Handy–Bessis bounds for the well 2x⁶ + 0.25x⁴ + 0.25x²

A particle on the whole line has H = ½p² + V, with V = 2x⁶ + 0.25x⁴ + 0.25x² and ħ = m = 1. Bound the lowest level, E₀.

Bounds, including derived ones, are rounded outwards (lower ones down, upper ones up). Widths come from the printed numbers.

The lowest state has no node, so μₜ = ∫xᵗψ dx are the moments of a positive measure. For a test function h, (H − E)h = R with
  R = −0.5h″ + (2x⁶ + 0.25x⁴ + 0.25x² − E)h.
At E = E₀, ∫Rψ dx = 0. Taking h = xᵗ for even t gives
  2μₜ₊₆ + 0.25μₜ₊₄ + 0.25μₜ₊₂ − Eμₜ − 0.5t(t − 1)μₜ₋₂ = 0
With μ₀ = 1, in terms of E, μ₂ and μ₄,
  μ₆ = 0.5E − 0.125μ₂ − 0.125μ₄
  μ₈ = (32 − 4E + μ₂ + 32Eμ₂ − 7μ₄)/64
  μ₁₀ = (−32 − 28E + 1543μ₂ − 32Eμ₂ + 15μ₄ + 256Eμ₄)/512
  μ₁₂ = (−224 + 60E + 1024E² − 1551μ₂ − 480Eμ₂ + 30761μ₄ − 512Eμ₄)/4096
  μ₁₄ = (480 + 237732E − 2048E² − 68137μ₂ + 992Eμ₂ + 8192E²μ₂ − 88225μ₄ − 3328Eμ₄)/32768

Their Hankel matrix must be positive. For instance,
  μ₂μ₆ − μ₄² = 0.5Eμ₂ − 0.125μ₂² − 0.125μ₂μ₄ − μ₄² ≥ 0
  μ₄μ₈ − μ₆² = (−16E² + 8Eμ₂ + 32μ₄ + 4Eμ₄ − μ₂² − μ₂μ₄ + 32Eμ₂μ₄ − 8μ₄²)/64 ≥ 0
Where that fails, some h has R > 0, which the integral above forbids at E₀. At E = 0.76,
  h = x⁴ − 4.4x² + 5.4
  h″ = 12x² − 8.8
  R = 2x¹⁰ − 8.55x⁸ + 9.95x⁶ − 0.51x⁴ − 1.306x² + 0.296
R is positive, with minimum 0.059 at x ≈ ±0.523. As h > 0 too, the local energy E + R/h exceeds E, and E₀ > 0.76 (Barta).
At E = 1.07,
  h = x⁶ − 10x⁴ + 33x² − 32
  h″ = 30x⁴ − 120x² + 66
  R = 2x¹² − 19.75x¹⁰ + 63.75x⁸ − 59.32x⁶ − 4.05x⁴ + 16.69x² + 1.24
R is positive, with minimum 0.55 at x ≈ ±1.01. Here h changes sign at x ≈ ±1.30. Kept only where h < 0, so that hR < 0, the test function is a trial state of energy below E, so E₀ < 1.07.
The table has the best bounds found as more moments are used, each with an exactly checked h. Diagonalization guides the search for E. The interval's width is relative to the first excitation energy, E₁ − E₀ ≈ 2.39.

moments up to | largest parity block | E₀ | width | seconds
x⁶ | 2 | ≥ −0.1 | — | 0.02
x⁸ | 3 | ≥ −0.1 | — | 0.02
x¹⁰ | 3 | ≥ 0.79 | — | 0.02
x¹² | 4 | [0.80, 1.02] | 0.092 | 0.02
x¹⁴ | 4 | [0.80, 0.914] | 0.048 | 0.02
x¹⁶ | 5 | [0.871, 0.914] | 0.018 | 0.03
x²⁰ | 6 | [0.881, 0.8928] | 0.0049 | 0.03
x²⁴ | 7 | [0.89102, 0.8923] | 5.4×10⁻⁴ | 0.04
x²⁸ | 8 | [0.89135, 0.89148] | 5.4×10⁻⁵ | 0.05
x³² | 9 | [0.891396, 0.8914201] | 1.0×10⁻⁵ | 0.06
x⁴⁰ | 11 | [0.89141717, 0.89141750] | 1.4×10⁻⁷ | 0.09

Any positive factor may multiply both the measure and the test function, which changes the recursion. With moments up to x¹², and factors scaled to the diagonalized state's size:

factor | E₀ | width
exp(−0.5x²) | [0.859, 1.10] | 0.10
exp(−x²) | [0.81, 0.96] | 0.063
exp(−3x²) | [0.873, 1.13] | 0.11
exp(−0.5x⁴) | [0.868, 0.97] | 0.043
exp(−x⁴) | ≤ 1.14 | —
exp(−3x⁴) | ≤ 1.4 | —

With the factor exp(−0.5x⁴),
  R = −0.5h″ + 2x³h′ + (0.25x⁴ + 3.25x² − E)h
  0.25μₜ₊₄ + 0.25(8t + 13)μₜ₊₂ − Eμₜ − 0.5t(t − 1)μₜ₋₂ = 0
At E = 0.86,
  h = x⁸ − 5x⁶ + 11.5x⁴ − 17x² + 19.7
  h′ = 8x⁷ − 30x⁵ + 46x³ − 34x
  h″ = 56x⁶ − 150x⁴ + 138x² − 34
  R = 0.25x¹² + 18x¹⁰ − 74.235x⁸ + 101.425x⁶ − 53.215x⁴ + 9.645x² + 0.058
R is positive, with minimum 0.058 at x = 0. Also h > 0, so E₀ > 0.86.
At E = 0.9,
  h = x¹⁰ − 6x⁸ + 16.6x⁶ − 29.4x⁴ + 40.6x² − 45.53
  h′ = 10x⁹ − 48x⁷ + 99.6x⁵ − 117.6x³ + 81.2x
  h″ = 90x⁸ − 336x⁶ + 498x⁴ − 352.8x² + 81.2
  R = 0.25x¹⁴ + 21.75x¹² − 112.25x¹⁰ + 206.2x⁸ − 167.54x⁶ + 60.4275x⁴ − 8.1125x² + 0.377
R is positive, with minimum 0.021 at x ≈ ±0.327. Here h changes sign at x ≈ ±1.63, so E₀ < 0.9.

moments up to | E₀ with this factor | width | seconds
x⁶ | [−0.1, 1.7] | 0.75 | 0.02
x⁸ | [0.69, 1.7] | 0.42 | 0.02
x¹⁰ | [0.69, 0.97] | 0.12 | 0.02
x¹² | [0.868, 0.97] | 0.043 | 0.03
x¹⁴ | [0.868, 0.899] | 0.013 | 0.03
x¹⁶ | [0.8893, 0.899] | 0.0041 | 0.03
x²⁰ | [0.89123, 0.8921] | 3.6×10⁻⁴ | 0.04
x²⁴ | [0.891402, 0.89147] | 2.8×10⁻⁵ | 0.04
x²⁸ | [0.8914161, 0.8914216] | 2.3×10⁻⁶ | 0.05
x³² | [0.89141726, 0.89141769] | 1.8×10⁻⁷ | 0.06

Together, these bounds put E₀ in [0.89141726, 0.89141750].

Perturbation theory about the oscillator 2x², whose lowest state is exp(−x²), multiplies that state by 1 + h₁ + h₂ + …, with
  h₁ = (−15x² − 66x⁴ − 32x⁶)/192
  h₂ = (489150x² + 326475x⁴ + 178140x⁶ + 84180x⁸ + 30336x¹⁰ + 5120x¹²)/368640
Its partial sums, of the terms as rounded, compare with the best bounds on E₀ as follows.

order | energy term | sum | (sum − nearer bound)/(E₁ − E₀)
0 and 1 | 69/64 ≈ 1.078 | 1.078 | 0.078
2 | −5435/4096 ≈ −1.327 | −0.249 | −0.48
3 | ≈ 16.080 | 15.831 | 6.3
4 | ≈ −357.116 | −341.285 | −140

Let E* be the lowest level for odd states. With test functions x exp(−0.5x⁴) h,
  R = −0.5h″ + (2x³ − x⁻¹)h′ + (0.25x⁴ + 5.25x² − E)h
  0.25μₜ₊₄ + 0.25(8t + 21)μₜ₊₂ − Eμₜ − 0.5t(t + 1)μₜ₋₂ = 0
  μ₄ = 4E − 21μ₂
  μ₆ = 12 − 148E + 777μ₂ + 4Eμ₂
  μ₈ = −636 + 7844E + 16E² − 41141μ₂ − 296Eμ₂
At E = 3.15,
  h = x⁸ − 5x⁶ + 11.6x⁴ − 16.4x² + 15.5
  h′ = 8x⁷ − 30x⁵ + 46.4x³ − 32.8x
  h″ = 56x⁶ − 150x⁴ + 139.2x² − 32.8
  R = 0.25x¹² + 20x¹⁰ − 86.5x⁸ + 129.35x⁶ − 79.365x⁴ + 17.035x² + 0.375
R is positive, with minimum 0.32 at x ≈ ±0.780. Also h > 0, so E* > 3.15.
At E = 3.31,
  h = x¹⁰ − 7x⁸ + 22x⁶ − 42.2x⁴ + 57.3x² − 53.2
  h′ = 10x⁹ − 56x⁷ + 132x⁵ − 168.8x³ + 114.6x
  h″ = 90x⁸ − 392x⁶ + 660x⁴ − 506.4x² + 114.6
  R = 0.25x¹⁴ + 23.5x¹² − 146.56x¹⁰ + 337.12x⁸ − 365.645x⁶ + 194.407x⁴ − 46.963x² + 4.192
R is positive, with minimum 0.068 at x ≈ ±0.499. Here h changes sign at x ≈ ±1.66, so E* < 3.31.
Moments up to x³² put E* in [3.28612755, 3.2861292], and E* − E₀ in [2.39471005, 2.39471194].